A particle in a wavy disc with the harmonics 2, 4 and 6

A hard wall follows (0.8ρ cos t, ρ sin t), with ρ = 1 − 0.15 cos 2t + 0.05 cos 4t + 0.02 cos 6t. Bound the lowest eigenvalue λ of the continuum −∇² inside.

Bounds, including those on the sums u and v, are rounded outwards (lower ones down, upper ones up). Percentages come from the printed bounds.

The area is 0.81016π, so Faber–Krahn gives λ ≥ 7.138. In polar coordinates, these two sums solve −∇²ψ = k²ψ exactly, for k = 2.81 and 2.91:

u = J₀(2.81r) − 0.66 J₂(2.81r) cos 2θ + 1.2 J₄(2.81r) cos 4θ + 9.2 J₆(2.81r) cos 6θ
v = J₀(2.91r) − 0.57 J₂(2.91r) cos 2θ + 1.1 J₄(2.91r) cos 4θ + 7.3 J₆(2.91r) cos 6θ

Along the part of the wall that symmetry doesn't repeat, with each term rounded to four decimals and left out if that gives zero:

t | r, θ | u on the wall | v on the wall
0° | 0.736, 0.0° | 0.1848 − 0.2428 + 0.0460 + 0.0134 = 0.0014 | 0.1430 − 0.2185 + 0.0477 + 0.0130 = −0.0148
7.5° | 0.734, 9.3° | 0.1887 − 0.2290 + 0.0361 + 0.0073 = 0.0031 | 0.1470 − 0.2062 + 0.0375 + 0.0071 = −0.0146
15° | 0.729, 18.5° | 0.1953 − 0.1917 + 0.0122 − 0.0046 = 0.0112 | 0.1537 − 0.1726 + 0.0127 − 0.0044 = −0.0106
22.5° | 0.732, 27.4° | 0.1908 − 0.1392 − 0.0151 − 0.0125 = 0.0240 | 0.1491 − 0.1254 − 0.0156 − 0.0121 = −0.0040
30° | 0.752, 35.8° | 0.1594 − 0.0785 − 0.0397 − 0.0124 = 0.0288 | 0.1171 − 0.0705 − 0.0412 − 0.0120 = −0.0066
37.5° | 0.795, 43.8° | 0.0919 − 0.0110 − 0.0600 − 0.0026 = 0.0183 | 0.0486 − 0.0099 − 0.0621 − 0.0025 = −0.0259
45° | 0.860, 51.3° | −0.0065 + 0.0628 − 0.0715 + 0.0199 = 0.0047 | −0.0501 + 0.0559 − 0.0737 + 0.0191 = −0.0488
52.5° | 0.940, 58.5° | −0.1159 + 0.1385 − 0.0626 + 0.0519 = 0.0119 | −0.1578 + 0.1220 − 0.0643 + 0.0499 = −0.0502
60° | 1.021, 65.2° | −0.2122 + 0.2061 − 0.0220 + 0.0704 = 0.0423 | −0.2498 + 0.1794 − 0.0224 + 0.0674 = −0.0254
67.5° | 1.090, 71.7° | −0.2809 + 0.2575 + 0.0484 + 0.0401 = 0.0651 | −0.3129 + 0.2215 + 0.0492 + 0.0383 = −0.0039
75° | 1.141, 77.9° | −0.3217 + 0.2909 + 0.1279 − 0.0445 = 0.0526 | −0.3486 + 0.2478 + 0.1294 − 0.0424 = −0.0138
82.5° | 1.170, 84.0° | −0.3418 + 0.3091 + 0.1892 − 0.1374 = 0.0191 | −0.3654 + 0.2615 + 0.1910 − 0.1306 = −0.0435
90° | 1.180, 90.0° | −0.3477 + 0.3148 + 0.2119 − 0.1773 = 0.0017 | −0.3701 + 0.2658 + 0.2137 − 0.1684 = −0.0590

A fine grid with a bound on the second derivative proves u ≥ 0.0012 and v ≤ −0.0030 on the whole wall. As v(0) = 1, a nodal domain of v lies inside, so λ ≤ 2.91² = 8.4681. If u were negative somewhere inside, that nodal domain would have the level 2.81², and so by Faber–Krahn an area of at least 0.7324π. For r ≤ 0.3, |Jₘ(x)| ≤ (x/2)ᵐ/m! gives u ≥ J₀(0.843) − 0.061 > 0. The remaining area 0.72016π is too small. So u is positive, and by Barta λ ≥ 2.81² = 7.8961. Linear programs for the coefficients, which must leave a margin for the gaps in the grid, give:

highest order | lower | upper | gap/upper | time
0 | 4.1 | 10.9 | 62% | 0.3 s
2 | 7.30 | 8.96 | 19% | 0.5 s
4 | 7.58 | 8.76 | 13% | 0.5 s
8 | 8.08 | 8.25 | 2.1% | 0.7 s
14 | 8.138 | 8.193 | 0.67% | 0.7 s
22 | 8.152 | 8.179 | 0.33% | 1.3 s
34 | 8.153 | 8.178 | 0.31% | 1.6 s

The best lower bound, 8.153, beats Faber–Krahn by 14%.